Sharing out the kinetic energy in He₅H¹⁰⁺ as a piece of the body-centred cubic lattice

Nuclei 1–6, of charges 2, 2, 2, 2, 2, 1, are fixed at (0,2,1), (1,1,0), (1,1,2), (2,0,1), (2,2,3) and (3,3,2), in units of 0.8/√3. An electron in ℝ³, at distances r₁, …, r₆ from them, has H = −½Δ − 2/r₁ − … − 2/r₅ − 1/r₆ in atomic units. How well do fragments of fewer than 6 nuclei bound its ground energy E from below?

Bounds are rounded outwards (lower ones down, upper ones up). Gaps, and the percentages of them closed, come from the printed bounds.

The point group Cs makes the sites within {1,4} equivalent. The distances are
site | to 1 | to 2 | to 3 | to 4 | to 5 | to 6
1 | 0 | 0.8 | 0.8 | 1.31 | 1.31 | 1.53
2 | 0.8 | 0 | 0.924 | 0.8 | 1.53 | 1.6
3 | 0.8 | 0.924 | 0 | 0.8 | 0.8 | 1.31
5 | 1.31 | 1.53 | 0.8 | 1.31 | 0 | 0.8
6 | 1.53 | 1.6 | 1.31 | 1.53 | 0.8 | 0

If H is an average of Hamiltonians with charges on fewer sites, E is at least the average of their ground energies, since H's ground state is a trial state for each of these fragments. If each fragment's weight is shared among its images under Cs, it's enough to match the total charges 4 on {1,4}, 2 on {2}, 2 on {3}, 2 on {5} and 1 on {6}. Single atoms do best with charge 11 each and the weights 4/11, 2/11, 2/11, 2/11 and 1/11, which gives E ≥ −60.5. For more sites, a search with linear programs picks weights, and charges in steps of 0.5. Beyond pairs it skips some sets of sites, favouring the most spread out. Pairs are certified in spheroidal coordinates, larger fragments by Birman–Schwinger.

With nearest-neighbour pairs:
−½Δ − 6/r₁ − 5/r₂ (sites 0.8 apart) ≥ −24.49, weight 2/5
−½Δ − 6/r₁ − 5/r₃ (sites 0.8 apart) ≥ −24.49, weight 4/15
−½Δ − 5/r₃ − 6/r₅ (sites 0.8 apart) ≥ −24.49, weight 2/15
−½Δ − 6/r₅ − 5/r₆ (sites 0.8 apart) ≥ −24.49, weight 1/5
The charges add up: (2/5)(6) + (4/15)(6) = 4 on {1,4}; (2/5)(5) = 2 on {2}; (4/15)(5) + (2/15)(5) = 2 on {3}; (2/15)(6) + (1/5)(6) = 2 on {5}; (1/5)(5) = 1 on {6}. So E ≥ −(2/5)(24.49) − (4/15)(24.49) − (2/15)(24.49) − (1/5)(24.49) ≥ −24.49.

With all pairs:
−½Δ − 5.5/r₁ − 5.5/r₄ (sites 1.31 apart) ≥ −19.49, weight 3/11
−½Δ − 5.5/r₁ − 5.5/r₅ (sites 1.31 apart) ≥ −19.49, weight 2/11
−½Δ − 5.5/r₂ − 5.5/r₃ (sites 0.924 apart) ≥ −21.78, weight 2/11
−½Δ − 5.5/r₂ − 5.5/r₅ (sites 1.53 apart) ≥ −18.78, weight 2/11
−½Δ − 5.5/r₃ − 5.5/r₆ (sites 1.31 apart) ≥ −19.49, weight 2/11
The charges add up: (3/11)(11) + (2/11)(5.5) = 4 on {1,4}; (2/11)(5.5) + (2/11)(5.5) = 2 on {2}; (2/11)(5.5) + (2/11)(5.5) = 2 on {3}; (2/11)(5.5) + (2/11)(5.5) = 2 on {5}; (2/11)(5.5) = 1 on {6}. So E ≥ −(3/11)(19.49) − (2/11)(19.49) − (2/11)(21.78) − (2/11)(18.78) − (2/11)(19.49) ≥ −19.78.

With triples:
−½Δ − 4/r₁ − 3/r₂ − 4/r₄ (sites 0.8, 1.31, 0.8 apart) ≥ −16.18, weight 431/3429
−½Δ − 3.5/r₁ − 3.5/r₃ − 4/r₆ (sites 0.8, 1.53, 1.31 apart) ≥ −14.55, weight 520/3429
−½Δ − 4/r₁ − 4/r₄ − 3.5/r₅ (sites 1.31, 1.31, 1.31 apart) ≥ −14.31, weight 352/1143
−½Δ − 4/r₂ − 3.5/r₃ − 3/r₅ (sites 0.924, 1.53, 0.8 apart) ≥ −14.94, weight 1054/3429
−½Δ − 3.5/r₂ − 3.5/r₃ − 3.5/r₆ (sites 0.924, 1.6, 1.31 apart) ≥ −13.36, weight 82/1143
−½Δ − 4/r₂ − 4/r₃ − 4/r₆ ≥ −16.17, weight 122/3429
The charges add up: (431/3429)(8) + (520/3429)(3.5) + (352/1143)(8) = 4 on {1,4}; (431/3429)(3) + (1054/3429)(4) + (82/1143)(3.5) + (122/3429)(4) = 2 on {2}; (520/3429)(3.5) + (1054/3429)(3.5) + (82/1143)(3.5) + (122/3429)(4) = 2 on {3}; (352/1143)(3.5) + (1054/3429)(3) = 2 on {5}; (520/3429)(4) + (82/1143)(3.5) + (122/3429)(4) = 1 on {6}. So E ≥ −(431/3429)(16.18) − (520/3429)(14.55) − (352/1143)(14.31) − (1054/3429)(14.94) − (82/1143)(13.36) − (122/3429)(16.17) ≥ −14.78.

With quadruples:
−½Δ − 3/r₁ − 2.5/r₂ − 3/r₄ − 3.5/r₅ (sites 0.8, 1.31, 1.31, 0.8, 1.53, 1.31 apart) ≥ −14.21, weight 47/155
−½Δ − 3/r₁ − 2.5/r₃ − 3/r₄ − 2.5/r₆ (sites 0.8, 1.31, 1.53, 0.8, 1.31, 1.53 apart) ≥ −13.29, weight 28/155
−½Δ − 3/r₁ − 3/r₃ − 3/r₄ − 1.5/r₆ ≥ −13.77, weight 1/31
−½Δ − 3.5/r₁ − 3/r₃ − 3.5/r₄ − 2.5/r₆ ≥ −16.16, weight 4/31
−½Δ − 3.5/r₂ − 3/r₃ − 2.5/r₅ − 0.5/r₆ (sites 0.924, 1.53, 1.6, 0.8, 1.31, 0.8 apart) ≥ −12.47, weight 39/155
−½Δ − 3.5/r₂ − 3/r₃ − 3/r₅ − 0.5/r₆ ≥ −13.12, weight 16/155
The charges add up: (47/155)(6) + (28/155)(6) + (1/31)(6) + (4/31)(7) = 4 on {1,4}; (47/155)(2.5) + (39/155)(3.5) + (16/155)(3.5) = 2 on {2}; (28/155)(2.5) + (1/31)(3) + (4/31)(3) + (39/155)(3) + (16/155)(3) = 2 on {3}; (47/155)(3.5) + (39/155)(2.5) + (16/155)(3) = 2 on {5}; (28/155)(2.5) + (1/31)(1.5) + (4/31)(2.5) + (39/155)(0.5) + (16/155)(0.5) = 1 on {6}. So E ≥ −(47/155)(14.21) − (28/155)(13.29) − (1/31)(13.77) − (4/31)(16.16) − (39/155)(12.47) − (16/155)(13.12) ≥ −13.74.

All 6 nuclei together, with 10 Sturmian shells each, give −12.813 ≤ E ≤ −12.785 in 2.1 s. Gaps are measured from −12.785.
fragments | site sets tried | lower | gap/(−E) | previous gap closed | added time
atoms | 5 | −60.5 | 373% | – | –
nearest-neighbour pairs | 4 | −24.49 | 92% | 75% | 0.4 s
all pairs | 11 | −19.78 | 55% | 40% | 0.6 s
triples | 9 | −14.78 | 16% | 71% | 31 s
quadruples | 7 | −13.74 | 7.5% | 52% | 28 s

By weight, the chosen pairs are 1.28 apart, against 1.14 over all 15 pairs. Searching again without one pair and its equivalents takes −19.78 to −20.65 for {1,4}, −20.20 for {3,6}, −20.04 for {2,5}, −19.89 for {2,3} and −19.84 for {1,5}. The pair bound lets each fragment choose its own state, with these uncertified moments:
state | ⟨−½Δ⟩ | ⟨1/r⟩ at 1,4 | ⟨1/r⟩ at 2 | ⟨1/r⟩ at 3 | ⟨1/r⟩ at 5 | ⟨1/r⟩ at 6
{1,4}, charges 5.5, 5.5 | 14.5 | 3.09 | – | – | – | –
{1,5}, charges 5.5, 5.5 | 14.5 | 3.09 | – | – | 3.09 | –
{2,3}, charges 5.5, 5.5 | 13.4 | – | 3.20 | 3.20 | – | –
{2,5}, charges 5.5, 5.5 | 14.8 | – | 3.05 | – | 3.05 | –
{3,6}, charges 5.5, 5.5 | 14.5 | – | – | 3.09 | – | 3.09
all 6 | 3.2 | 1.44 | 1.54 | 2.09 | 1.10 | 0.787
On average they pay 14.4 of kinetic energy for 34.2 of attraction, where the real state pays 3.2 for 16.0.

The nuclei repel by at least 49.01, so the −24.49 from nearest-neighbour pairs, unlike the atoms' bound, puts this geometry above −2, the energy of He⁺ and 5 distant bare nuclei.